Weighted cluster bounds for the Hubbard model on a two-dimensional net with triangles, 8-rings and five sites per cell at n = 8/5

Spin-½ electrons move on an infinite two-dimensional lattice with sites A, B, C, D and E in each cell. Each cell's bonds, with the far end's cell offset in brackets, are of four types:
  α: A–C, C–D
  β: B–C, E–C(1,1)
  γ: C–E, C–B(1,0)
  δ: D–E, A–B(1,0)
Coordination numbers are 2 for A and D, 3 for B and E, and 6 for C.

  H = −Σ_bonds t T_ij + Σ_sites U d_i,

with T_ij = Σ_σ (c†_iσ c_jσ + h.c.), n_i = n_i↑ + n_i↓ and d_i = n_i↑ n_i↓. Here t = 1 and U = 3. There are n = 8/5 electrons per site, or 8 per cell, and e is the ground-state energy per site. How well do clusters of 2 to 8 sites, and stars, bound e from below?

Bounds are rounded outwards (lower ones down, upper ones up), and levels are rounded down unless marked “about”. Unless stated otherwise, gaps and percentages come from the printed numbers.

Single bonds. Sharing each site's terms equally among its bonds writes H − μ Σ n_i, with μ = 5.8, as a sum of two-site operators h.
  α, 2 per cell (1 = A, 2 = C): h = −T_12 + 1.5 d_1 + 0.5 d_2 − 2.9 n_1 − (29/30) n_2. With N = 0 to 4 electrons the lowest levels are 0, −29/15 − (1/30)√1741 ≥ −3.3242, −5.7304, −4.8 − (1/15)√274 ≥ −5.9036 and −86/15.
  β, 2 per cell (1 = B, 2 = C): h = −T_12 + d_1 + 0.5 d_2 − (29/15) n_1 − (29/30) n_2. The levels are 0, −2.5607, −4.6464, −3.6 − (1/30)√949 ≥ −4.6269 and −4.3.
  γ, 2 per cell (1 = C, 2 = E): h = −T_12 + 0.5 d_1 + d_2 − (29/30) n_1 − (29/15) n_2. The levels are 0, −2.5607, −4.6464, −3.6 − (1/30)√949 ≥ −4.6269 and −4.3.
  δ, 2 per cell (1 = D, 2 = E): h = −T_12 + 1.5 d_1 + d_2 − 2.9 n_1 − (29/15) n_2. The levels are 0, −3.5274, −6.3703, −6 − (1/30)√949 ≥ −7.0269 and −43/6.
A cell has ⟨Σ n_i⟩ = 8, so e ≥ [2 × (−5.9036) + 2 × (−4.6464) + 2 × (−4.6464) + 2 × (−7.1667) + 5.8 × 8]/5 ≥ 0.3347.

Stars. Give each site its own terms, with μ = 4, and half of each of its bonds. Its neighbours then enter through a single orbital 2, with hopping ½√(Σt²).
  A and D: Σt² = 2 × 1², so h = −√0.5 T_12 + 3 d_1 − 4 n_1, with lowest levels 0, −2 − 1.5√2 ≥ −4.1214, −5.6697, −4.5 − 0.5√3 ≥ −5.3661 and −5 for N = 0 to 4.
  B and E: Σt² = 3 × 1², so h = −√0.75 T_12 + 3 d_1 − 4 n_1, with lowest levels 0, −2 − 0.5√19 ≥ −4.1795, −5.9073, −5.5 and −5 for N = 0 to 4.
  C: Σt² = 6 × 1², so h = −√1.5 T_12 + 3 d_1 − 4 n_1, with lowest levels 0, −2 − 0.5√22 ≥ −4.3453, −6.4841, −4.5 − 0.5√7 ≥ −5.8229 and −5 for N = 0 to 4.
So e ≥ [2 × (−5.6697) + 2 × (−5.9073) − 6.4841 + 4 × 8]/5 ≥ 0.4723.

Upper bounds come from trial states. Uncorrelated sites, filled at random so as to minimize just the on-site terms, have energy 1.8. A Hartree–Fock state with no appreciable local spins and about equal densities on equivalent sites gives e ≤ 1.0441. Separate strips holding 15/16 of the bonds, in matrix-product states of bond dimension 50, give e ≤ 1.1043. A gap is the distance from a lower bound to 1.0441, relative to the energy 1.8 − 1.0441 = 0.7559 gained over the uncorrelated sites.

Anderson's clusters. Averaging a ground state over the lattice's symmetries keeps its energy and gives equivalent terms equal means. The equivalent sites are A ~ D and B ~ E. So if a cluster operator h has the same total coefficient, for each type of term, as one cell of H − μ Σ n_i, then 5e − 8μ = ⟨h⟩, which is at least the lowest level λ of h over all sectors of particle number and Sᶻ. Each bound has its own best μ, and a cluster's means refer to a mixture of the lowest states of h with the right density. Several clusters (I, II, …) may share h, and then their λ add. In equal sharing, each of them counts once for every symmetric copy that it has per cell. The table gives the lower bound on e when each total is shared equally, and when the shares are optimized. Sites are named by position, so B10 is site B of cell (1,0).
row | sites | shape | bonds | largest sector | equal weights | optimized | gap | seconds
(a) | A00 C00 B10; B00 C00 D00 | triangle; path | 1α 1γ 1δ; 1α 1β | 9 | 0.6968 | 0.8184 | 30% | 0.2
(b) | A00 C00 B10; A00 B10 C10 | triangle; path | 1α 1γ 1δ; 1β 1δ | 9 | 0.6104 | 0.8181 | 30% | 0.2
(c) | B00 C00 D00 E00 | triangle, one dangling site | 1α 1β 1γ 1δ | 36 | 0.8318 | 0.8334 | 28% | <0.1
(d) | A00 C00 B10 C10 | triangle, one dangling site | 1α 1β 1γ 1δ | 36 | 0.8610 | 0.8645 | 24% | 0.1
(e) | A00 B00 C00 D00 E00 | triangle, two dangling sites | 2α 1β 1γ 1δ | 100 | 0.7310 | 0.8334 | 28% | 0.2
(f) | A00 C00 D00 E00 C11 | triangle, two dangling sites | 2α 1β 1γ 1δ | 100 | 0.7683 | 0.8655 | 24% | 0.2
(g) | A00 B00 C00 D00 E00 B10 | two triangles, one dangling site | 2α 1β 2γ 2δ | 400 | 0.8444 | 0.8852 | 21% | 0.3
(h) | A00 C00 D00 E00 B10 C10 | two triangles, one dangling site | 2α 1β 2γ 2δ | 400 | 0.7987 | 0.8893 | 20% | 0.6
(i) | E00 A11 B11 C11 D11 E11 B21 | two triangles, two dangling sites | 2α 2β 2γ 2δ | 1225 | 0.9325 | 0.9366 | 14% | 0.7
(j) | E00 A11 B11 C11 D11 E11 B21 C21 | two triangles, three dangling sites | 2α 3β 2γ 2δ | 4900 | 0.8502 | 0.9533 | 12% | 10
With equal weights (e), (f), (g), (h) and (j) each lose to some smaller cluster. Optimized, (i) with 7 sites beats every equal-weight row.

Number the sites as listed, from 1. Row (a) has bonds α 12, γ 23, δ 13 in I and α 23, β 12 in II. Its optimized weights, at μ = 4.61, round to
  h on I = −1.92 T_12 − 2 T_23 − 2 T_13 + 6.84 d_1 + 2.18 d_3 + 1.35 d_2 − 9.64 n_1 − 3.82 n_3 − 2.38 n_2.
  h on II = −0.08 T_23 − 2 T_12 − 0.84 d_3 + 3.82 d_1 + 1.65 d_2 + 0.42 n_3 − 5.4 n_1 − 2.23 n_2.
With 0, 1, 2, … electrons the lowest levels are about 0.00, −10.97, −18.85, −21.28, −22.014, −22.013, −21.31 on I; 0.00, −6.37, −10.757, −10.782, −10.775, −10.774, −9.79 on II. The proved minima give e ≥ [−22.0142 − 10.7818 + 4.61 × 8]/5 = 0.8168. A separate certificate, not shown, has less rounded coefficients, and its own minima over all particle numbers give 0.8184.

Row (g) has bonds α 13 34, β 23, γ 35 36, δ 16 45. Its optimized weights, at μ = 4.34, round to
  h = −2(T_13 + T_34)/2 − 2 T_23 − 2(T_35 + T_36)/2 − 2(T_16 + T_45)/2 + 6(d_1 + d_4)/2 + 4.15 d_2 + 1.85(d_5 + d_6)/2 + 3 d_3 − 8.68(n_1 + n_4)/2 − 5.58 n_2 − 3.1(n_5 + n_6)/2 − 4.34 n_3.
The levels are about 0.00, −7.57, −14.27, −18.80, −23.16, −26.16, −28.84, −29.57, −30.20, −30.292, −30.295, −29.74, −28.40. The proved minimum gives e ≥ [−30.2953 + 4.34 × 8]/5 ≥ 0.8849. A separate certificate with less rounded coefficients gives 0.8852.

Row (h) has bonds α 12 23, β 56, γ 24 25, δ 15 34. Its optimized weights, at μ = 4.39, round to
  h = −1.55 T_12 − 0.45 T_23 − 2 T_56 − 0.45 T_24 − 1.55 T_25 − 1.64 T_15 − 0.36 T_34 + 4.93 d_1 + 1.07 d_3 − 0.01 d_4 + 6.01 d_5 + 1.36 d_2 + 1.64 d_6 − 7.28 n_1 − 1.5 n_3 − 0.33 n_4 − 8.45 n_5 − 2.16 n_2 − 2.23 n_6.
The levels are about 0.00, −10.50, −19.22, −23.58, −26.82, −28.63, −30.06, −30.49, −30.655, −30.673, −30.676, −30.09, −28.90. The proved minimum gives e ≥ [−30.6765 + 4.39 × 8]/5 = 0.8887. A separate certificate with less rounded coefficients gives 0.8893.

Row (i) has bonds α 24 45, β 14 34, γ 46 47, δ 27 56. In its certificate, at μ = 4.18, h is the sum over rows of the coefficient times the average of the operators.
operators | equal share | mean at equal shares (uncertified) | optimized coefficient, rounded
d_i on B and E, total 6:
  d_1, d_3 | 1/2 | 0.64 | 4.27
  d_6, d_7 | 1/2 | 0.52 | 1.73
n_i on B and E, total −8.36:
  n_1, n_3 | 1/2 | 1.62 | −5.11
  n_6, n_7 | 1/2 | 1.51 | −3.25
The terms that leave no choice add −2(T_24 + T_45)/2 − 2(T_14 + T_34)/2 − 2(T_46 + T_47)/2 − 2(T_27 + T_56)/2 + 6(d_2 + d_5)/2 + 3 d_4 − 8.36(n_2 + n_5)/2 − 4.18 n_4.
The levels are about 0.00, −6.49, −12.31, −16.49, −19.79, −22.45, −24.99, −26.74, −27.53, −28.14, −28.742, −28.757, −28.756, −28.06, −26.80. The proved minimum gives e ≥ [−28.7570 + 4.18 × 8]/5 = 0.9366. Equal weights let ⟨d_1⟩ exceed ⟨d_6⟩ by 0.12, and the optimum brings both to about 0.61.

Reweighting (i) gains 0.0041, or 3.7% of its gap at equal weights. By the unrounded bounds of separate runs, reweighting only d_i gives 81% of that gain and only n_i gives 69%.

The gap 0.1075 of (i) splits among the terms of H by the difference of their uncertified means:
term | coefficient per site | mean in the bound | in the best trial state | part of the gap
T_ij on α bonds | −0.4 | 0.3829 | 0.6034 | −0.0882
T_ij on β bonds | −0.4 | 1.0683 | 1.0103 | 0.0232
T_ij on γ bonds | −0.4 | 0.6899 | 0.4444 | 0.0982
T_ij on δ bonds | −0.4 | 0.2223 | 0.2019 | 0.0082
d_i on A and D | 1.2 | 0.7871 | 0.7806 | −0.0078
d_i on B and E | 1.2 | 0.6056 | 0.6512 | 0.0547
d_i on C | 0.6 | 0.3512 | 0.3832 | 0.0192

Result: 0.9533 ≤ e ≤ 1.0441, a gap of 12%. The lower bound comes from row (j), by a separate certificate that is not shown.